A one-dimensional cluster ABCD with contact forces

The real line holds one particle A of mass 2, one particle B of mass 1, one particle C of mass 4 and a fixed centre D. H = Σpᵢ²/2mᵢ + Σgᵢⱼδ(xᵢ − xⱼ) over six pairs (ħ = 1), where g(AB) = −3, g(AC) = −1, g(AD) = −1, g(BC) = 1, g(BD) = 1 and g(CD) = −1. Is ABCD stable, and where is the bottom E of its spectrum?

Decimal bounds, including those on the margin of stability, are rounded outwards (lower ones down, upper ones up). Percentages come from the printed bounds.

A pair of reduced mass μ has the cusp exp(−κ|x|), with κ = −μg: κ(AB) = 3 × 2/3 = 2, κ(AC) = 1 × 4/3 = 4/3, κ(AD) = 1 × 2 = 2, κ(BC) = −1 × 4/5 = −4/5, κ(BD) = −1 × 1 = −1 and κ(CD) = 1 × 4 = 4. So AB is bound at −½ × 2 × 3 = −3, AC is bound at −½ × 4/3 × 1 = −2/3, AD is bound at −½ × 2 × 1 = −1 and CD is bound at −½ × 4 × 1 = −2.

Share each particle's kinetic energy equally among its attractive pairs (three for A, one for B, two for C), which then have reduced masses μ(AB) = 6/7, μ(AC) = 24/7, μ(AD) = 6 and μ(CD) = 8. Dropping the BC and BD repulsion leaves E ≥ −Σμg²/2 = −88/7 ≥ −12.5715.

Barta: E is at least the least Hψ/ψ of any positive ψ. The product ψ of the six cusps cancels every δ, and decays in each gap at the rate a = Σκ of the pairs spanning it. With vᵢ = −∂ᵢ ln ψ/mᵢ, the twelve orderings up to reflection have
ordering | a | v | Hψ/ψ = −Σ½mv² | probability
ABCD | 16/3, 23/15, 5 | −8/3, 19/5, −13/15, 0 | −95/6 | 0.0120
ABDC | 16/3, 23/15, 68/15 | −8/3, 19/5, 0, 17/15 | −169/10 | 0.0132
ACBD | 16/3, 36/5, 5 | −8/3, −7/15, 11/5, 0 | −299/30 | 0.0026
ACDB | 16/3, 36/5, 1/5 | −8/3, −7/15, 0, 1/5 | −227/30 | 0.0639
ADBC | 16/3, 19/3, 68/15 | −8/3, 0, 9/5, 17/15 | −113/10 | 0.0032
ADCB | 16/3, 19/3, 1/5 | −8/3, 0, 23/15, 1/5 | −71/6 | 0.0727
BACD | 1/5, 23/15, 5 | −1/5, −2/3, −13/15, 0 | −59/30 | 0.3202
BADC | 1/5, 23/15, 68/15 | −1/5, −2/3, 0, 17/15 | −91/30 | 0.3531
BCAD | 1/5, 19/3, 5 | −1/5, −23/15, 2/3, 0 | −31/6 | 0.0775
BDAC | 1/5, 36/5, 68/15 | −1/5, 0, 4/3, 17/15 | −131/30 | 0.0752
CABD | 68/15, 36/5, 5 | −17/15, −4/3, 11/5, 0 | −203/30 | 0.0030
CBAD | 68/15, 19/3, 5 | −17/15, −9/5, 2/3, 0 | −139/30 | 0.0034
The least value, in ABDC, proves E ≥ −169/10 = −16.9000. The probabilities go as 1/Πa, and averaging with their unrounded values gives E ≤ −4.2849.

The v need not be a gradient. Squaring ∂ᵢ + mᵢvᵢ proves E ≥ −max Σ½mv² whenever the separation speeds of two neighbours, before and after their exchange, add up to at least −2g: 6 for AB, 2 for AC, 2 for AD, −2 for BC, −2 for BD and 2 for CD. The centre D keeps v = 0. The optimum rounds to this, with v reversed and negated in mirror images.
ordering | v | Σ½mv²
ABCD | −1.25, 2.49, −1.09, 0 | 7.03875
ABDC | −1.34, 2.68, 0, 0.91 | 7.043
ACBD | −2.16, 0.42, 2, 0 | 7.0184
ACDB | −2.45, −0.71, 0, 0 | 7.0107
ADBC | −2.61, 0, 0.68, 0 | 7.0433
ADCB | −1.93, 0, 1.29, 0 | 7.0531
BACD | −3.19, −0.93, −0.74, 0 | 7.04815
BADC | −2.62, −0.64, 0, 1.26 | 7.017
BCAD | −0.01, −1.88, −0.07, 0 | 7.07375
BDAC | 0, 0, 1.36, 1.62 | 7.0984
CABD | −1.08, −1.66, 2, 0 | 7.0884
CBAD | −1.6, −1.73, 0.61, 0 | 6.98855
In BADC, for instance, BA has 1.98 + 4.02 = 6 with ABDC, AD has 0.64 + 1.36 = 2 with BDAC and DC has 1.26 + 0.74 = 2 with BACD. Hence E ≥ −7.0984.

For an upper bound, let the rate in a gap depend freely on the two groups that it separates: a = 4.5 for A–BCD, 1.4 for B–ACD, 4.8 for C–ABD, 6 for D–ABC, 2.5 for AB–CD, 7.5 for AC–BD and 6.6 for AD–BC.
ordering | probability, rounded to sum to 1 | v | Σ½mv² | contacts Σga
ABCD | 0.0604 | −2.25, 2, −0.875, 0 | 8.594 | −13.5 + 2.5 − 6 = −17
ABDC | 0.0755 | −2.25, 2, 0, 1.2 | 9.943 | −13.5 + 2.5 − 4.8 = −15.8
ACBD | 0.0201 | −2.25, −0.75, 1.5, 0 | 7.313 | −4.5 + 7.5 + 6 = 9
ACDB | 0.0862 | −2.25, −0.75, 0, 1.4 | 7.168 | −4.5 − 7.5 + 1.4 = −10.6
ADBC | 0.0286 | −2.25, 0, 1.8, 1.2 | 9.563 | −4.5 + 6.6 + 4.8 = 6.9
ADCB | 0.0980 | −2.25, 0, 1.3, 1.4 | 9.423 | −4.5 − 6.6 + 1.4 = −9.7
BACD | 0.1940 | −1.4, −0.55, −0.875, 0 | 2.814 | −4.2 − 2.5 − 6 = −12.7
BADC | 0.2425 | −1.4, −0.55, 0, 1.2 | 4.163 | −4.2 − 2.5 − 4.8 = −11.5
BCAD | 0.0735 | −1.4, −1.3, 0.3, 0 | 4.450 | 1.4 − 6.6 − 6 = −11.2
BDAC | 0.0809 | −1.4, 0, 1.35, 1.2 | 5.683 | 1.4 − 7.5 − 4.8 = −10.9
CABD | 0.0189 | −1.2, −1.35, 1.5, 0 | 5.828 | −4.8 − 22.5 + 6 = −21.3
CBAD | 0.0214 | −1.2, −1.8, 0.3, 0 | 4.590 | 4.8 − 19.8 − 6 = −21
The unrounded entries give E ≤ −5.7334, and sums of 3, 8 and 24 such functions give −5.8602, −5.9920 and −6.0338 (1.1 s).

Against E ≤ −6.0338, relative gaps are 108% for shared kinetic energy, 180% for Barta and 17% for the unrounded v, whose bound is −7.0432 (30 ms). Dropping the BC repulsion lowers that to −7.391. Dropping the BD repulsion lowers that to −7.383. Uncertified, the optimum's multipliers (and the trial state) give probability 0.176 (0.225) to BADC, 0.111 (0.161) to BACD and 0.149 (0.120) to ADCB, the trial state's three likeliest orderings, while ⟨δ⟩ is 1.64 (1.54) for AB, 2.10 (1.98) for AC, 2.52 (2.39) for AD, under 0.01 (0.65) for BC, under 0.01 (0.69) for BD and 4.56 (4.37) for CD.

The same bound on the fragments gives thresholds of −5 for AB + CD, at least −4.8557 for B + ACD, at least −3.7300 for C + ABD, at least −3.2887 for D + ABC, at least −2.0001 for A + BCD, −1 for AD + BC and −2/3 for AC + BD. So ABCD is stable, by at least 1.0338 and at most 2.0432, against AB + CD.